Weighted clusters for the spin-1/2 ring-exchange model on the J₁–J₂–J₃ honeycomb lattice, J = (1, 0.8, 0.2), K = −0.2

Spins 1/2 sit on the infinite J₁–J₂–J₃ honeycomb lattice. Its 2D cell has two sites (A1, A2), and A2(−1,0) is A2 shifted by (−1,0) cells. Each cell's twelve bonds form three symmetry classes:
class 1, J₁ = 1: A1–A2, A1–A2(−1,0), A1–A2(0,−1) (first neighbours, making a connected net)
class 2, J₂ = 0.8: A1–A1(1,0), A1–A1(0,1), A1–A1(1,−1), A2–A2(1,0), A2–A2(0,1), A2–A2(1,−1) (second neighbours, making separate nets)
class 3, J₃ = 0.2: A1–A2(1,−1), A1–A2(−1,1), A1–A2(−1,−1) (third neighbours, making separate nets)
H = Σ J Sᵢ·Sⱼ + K Σ R counts each bond once, with K = −0.2 and ħ = 1. Each cell has a term R on the rings A1–A1(0,1)–A2–A2(0,−1), A1–A1(0,1)–A2(0,1)–A2, A1–A1(1,−1)–A2(0,−1)–A2(−1,0), A1–A1(1,−1)–A2(1,−2)–A2(0,−1), A1–A1(1,0)–A2–A2(−1,0) and A1–A1(1,0)–A2(1,0)–A2. It is the cyclic permutation of the four spins plus its inverse. Bound the ground-state energy per site, e.

Bounds are rounded outwards (lower ones down, upper ones up), and a tiny safety margin can shift even round values. Gaps and percentages come from the printed numbers.

Let c₁, c₂, c₃ be the means of ⟨S·S⟩ over each class and r that of ⟨R⟩ over the rings. Then e = 1.5 c₁ + 2.4 c₂ + 0.3 c₃ − 0.6 r. One bond has S·S = −3/4, 1/4 at total spin 0, 1, with levels −0.75, 0.25 in class 1; −0.6, 0.2 in class 2; −0.15, 0.05 in class 3. R lies between −2 and 2. Term by term, e ≥ −(3/2) × 0.75 − 3 × 0.6 − (3/2) × 0.15 − 3 × 0.4 = −4.3500.

Any state bounds e from above. These repeat a unit along the given cell vectors, perhaps with commuting or disjoint gates on top, so that interval arithmetic can evaluate them on the infinite lattice.
optimized unit | repeated by | e ≤
four unentangled spins | (1,0) (1,−2) | −0.55 + 10⁻⁶
one 16-site cluster | (3,−2) (1,2) | −0.6506
one 16-site cluster joined by three 4-site gates | (2,−2) (1,3) | −0.7113

For Anderson's cluster bound, spread one cell's total couplings, 3 for c₁, 4.8 for c₂, 0.6 for c₃ and −1.2 for r, over the matching terms in a cluster, to make an operator W. Averaged over its symmetry copies, ⟨W⟩ = 2e in the ground state, so e ≥ λ/2 for its lowest eigenvalue λ. The weights can be tuned, and other terms added with weights that cancel over equivalent places, since neither changes that average. These are six of 49 clusters tried with tuned weights, each the best trade-off of bound and simplicity in its size range, except V, picked as a weaker contrast:
I, a triangle with four of its 19 neighbours: A1, A2, A2(1,−1), A1(1,0), A2(0,−1), A1(0,1), A2(−1,0)
II, a class-2 triangle with six of its 21 neighbours: A1, A1(1,0), A1(1,−1), A2, A2(0,−1), A2(1,−1), A1(0,1), A1(0,−1), A1(2,−1)
III, A1 with ten of its twelve neighbours: A1, A2, A2(−1,0), A2(0,−1), A2(−1,−1), A1(−1,0), A1(0,−1), A1(1,−1), A1(−1,1), A1(1,0), A1(0,1)
IV, a 5-site simplex with eight of its 19 neighbours: A1, A2, A1(1,0), A2(0,−1), A2(1,−1), A1(1,−1), A1(0,1), A2(1,0), A2(−1,0), A2(0,1), A2(−1,1), A1(0,−1), A1(2,−1)
V, A1 with its twelve neighbours: A1, A2, A2(−1,0), A2(0,−1), A2(1,−1), A2(−1,1), A2(−1,−1), A1(1,0), A1(−1,0), A1(0,1), A1(0,−1), A1(1,−1), A1(−1,1)
VI, a square with twelve of its 24 neighbours: A1, A1(1,0), A2(0,1), A2(−1,1), A2, A1(0,1), A1(1,−1), A2(−1,2), A2(1,0), A2(−1,0), A1(1,1), A1(−1,1), A2(0,−1), A1(0,2), A2(1,−1), A1(−1,2)

The table has certified lower bounds on e, with the number of free weights in brackets. The gap is from a row's best bound to the best trial state's energy, relative to 0.5613, that state's depth below the infinite-temperature energy −0.15.
cluster | sites | bonds by class | equal weights | tuned weights | added pair terms | added four-site terms | gap | seconds
I | 7 | 6+8+3 | −1.6527 | −1.2435 (16) | −1.2415 (18) | −1.2393 (71) | 94% | 0.3
II | 9 | 9+12+3 | −1.0628 | −1.0248 (3) | none free | −0.9912 (6) | 50% | 0.3
III | 11 | 11+17+7 | −1.2043 | −0.9781 (20) | −0.9731 (27) | not run | 47% | 2
IV | 13 | 13+21+9 | −1.1372 | −0.9197 (26) | −0.9083 (39) | not run | 35% | 7
V | 13 | 15+21+9 | −1.0372 | −0.9320 (8) | −0.9306 (11) | −0.8818 (158)* | 30% | 47
VI | 16 | 19+28+12 | −1.0076 | −0.8817 (19) | −0.8753 (30) | not run | 29% | 52
A * marks a search that stopped early. On VI, tuned weights close 42% of the gap from −1.0076 and added pair terms 2.2%.

Number the sites of V from 1 to 13. Each row's terms share its weight evenly.
for | terms | equal weight | mean in a ground state of that W | tuned weight
c₁ | 1–2, 1–3, 1–4 | 0.6 | 0.133 | 2.36
c₁ | 2–8, 2–10, 3–9, 3–13, 4–11, 4–12 | 1.2 | −0.071 | 0.76
c₁ | 5–8, 5–12, 6–10, 6–13, 7–9, 7–11 | 1.2 | −0.135 | −0.12
c₂ | 1–8, 1–9, 1–10, 1–11, 1–12, 1–13 | 48/35 | −0.067 | 3.17
c₂ | 2–3, 2–4, 3–4 | 24/35 | 0.021 | 0.14
c₂ | 2–5, 2–6, 3–6, 3–7, 4–5, 4–7 | 48/35 | −0.300 | 1.19
c₂ | 8–10, 9–13, 11–12 | 24/35 | −0.540 | 0.11
c₂ | 8–12, 9–11, 10–13 | 24/35 | −0.110 | 0.19
c₃ | 1–5, 1–6, 1–7 | 0.2 | −0.176 | 0.4
c₃ | 2–12, 2–13, 3–10, 3–11, 4–8, 4–9 | 0.4 | 0.008 | 0.2
r | 1–8–2–3, 1–10–2–4, 1–12–4–3, 9–1–2–3, 11–1–2–4, 13–1–4–3 | −0.6 | 0.830 | −0.84
r | 9–13–3–7, 9–13–6–3, 10–8–2–6, 10–8–5–2, 11–12–4–7, 11–12–5–4 | −0.6 | 0.739 | −0.36
Equal weights let c₂ be −0.540 on 8–10 but 0.021 on the equivalent 2–3. Tuning gives these two terms the weights 0.037 and 0.047, and both means become −0.155 in a mixture of the tuned W's lowest states. For total Sᶻ = 1/2, 3/2, 5/2, 7/2, 9/2, W's lowest levels are −1.8645, −1.8645, −1.8609, −1.8606, −1.8606, and no other sector goes below the least of them. With these rounded weights, interval Cholesky factorization proves W ≥ −1.8646, so e ≥ −0.9323. The table's −0.9320 comes from a separate certificate, with the weights tuned to seven decimals.

That optimum still tells apart operators that the lattice makes equivalent. Added terms equalize the set below, the best of up to four tried, using one of the three further free weights.
added terms | mean beforehand | weight
S·S on 2–9, 2–11, 3–8, 3–12, 4–10, 4–13 | 0.092 | −0.3
S·S on 5–10, 5–11, 6–8, 6–9, 7–12, 7–13 | 0.107 | 0.3
The twelve earlier weights are now 2.166, 1.014, −0.18, 3.047, 0.233, 1.181, 0.096, 0.243, 0.397, 0.203, −0.76, −0.44. With this rounding, W ≥ −1.8619, so e ≥ −0.9310, a gain of 0.0013. The table's −0.9306 comes from a separate certificate, with all eleven free weights tuned to seven decimals.

The best lower bound is the table's entry for VI with added pair terms, whose certificate isn't printed. So −0.8753 ≤ e ≤ −0.7113, which is 0.1613 to 0.3253 below the unentangled state's −0.55. Diagonalizing 20 sites with periods (4,−2) (1,2) gives an uncertified −0.7823.
uncertified mean | optimum of cluster VI | best trial state | difference × coefficient in e
c₁ | −0.0547 | −0.1129 | −0.0873
c₂ | −0.1444 | −0.0949 | 0.1188
c₃ | −0.0738 | −0.0404 | 0.0100
r | 0.7075 | 0.5037 | 0.1223
The last column adds up to 0.1638, which differs from cluster VI's gap of 0.1640 owing to rounding.

Retuning cluster IV, without added terms, at other values of K gives these bounds, beside its uncertified means:
K | e ≥ | c₁ | c₂ | c₃ | r
−0.8 | −3.7501 | 0.25 | 0.25 | 0.25 | 2.00
−0.6 | −2.5501 | 0.25 | 0.25 | 0.25 | 2.00
−0.4 | −1.4023 | −0.004 | −0.14 | −0.18 | 0.83
0 | −0.5825 | −0.12 | −0.18 | 0.08 | 0.03
0.2 | −1.0232 | −0.12 | −0.13 | 0.01 | −0.89
0.6 | −2.1443 | −0.13 | −0.10 | 0.004 | −0.96
Used as a trial state at another K, the original ground state has energy e + (3r)(K + 0.2), which can't be below that row's bound. Since e ≤ −0.7113, K = 0 gives r ≥ (−0.5825 + 0.7113)/0.6 ≥ 0.214 and K = −0.4 gives r ≤ (−1.4023 + 0.7113)/(−0.6) ≤ 1.152.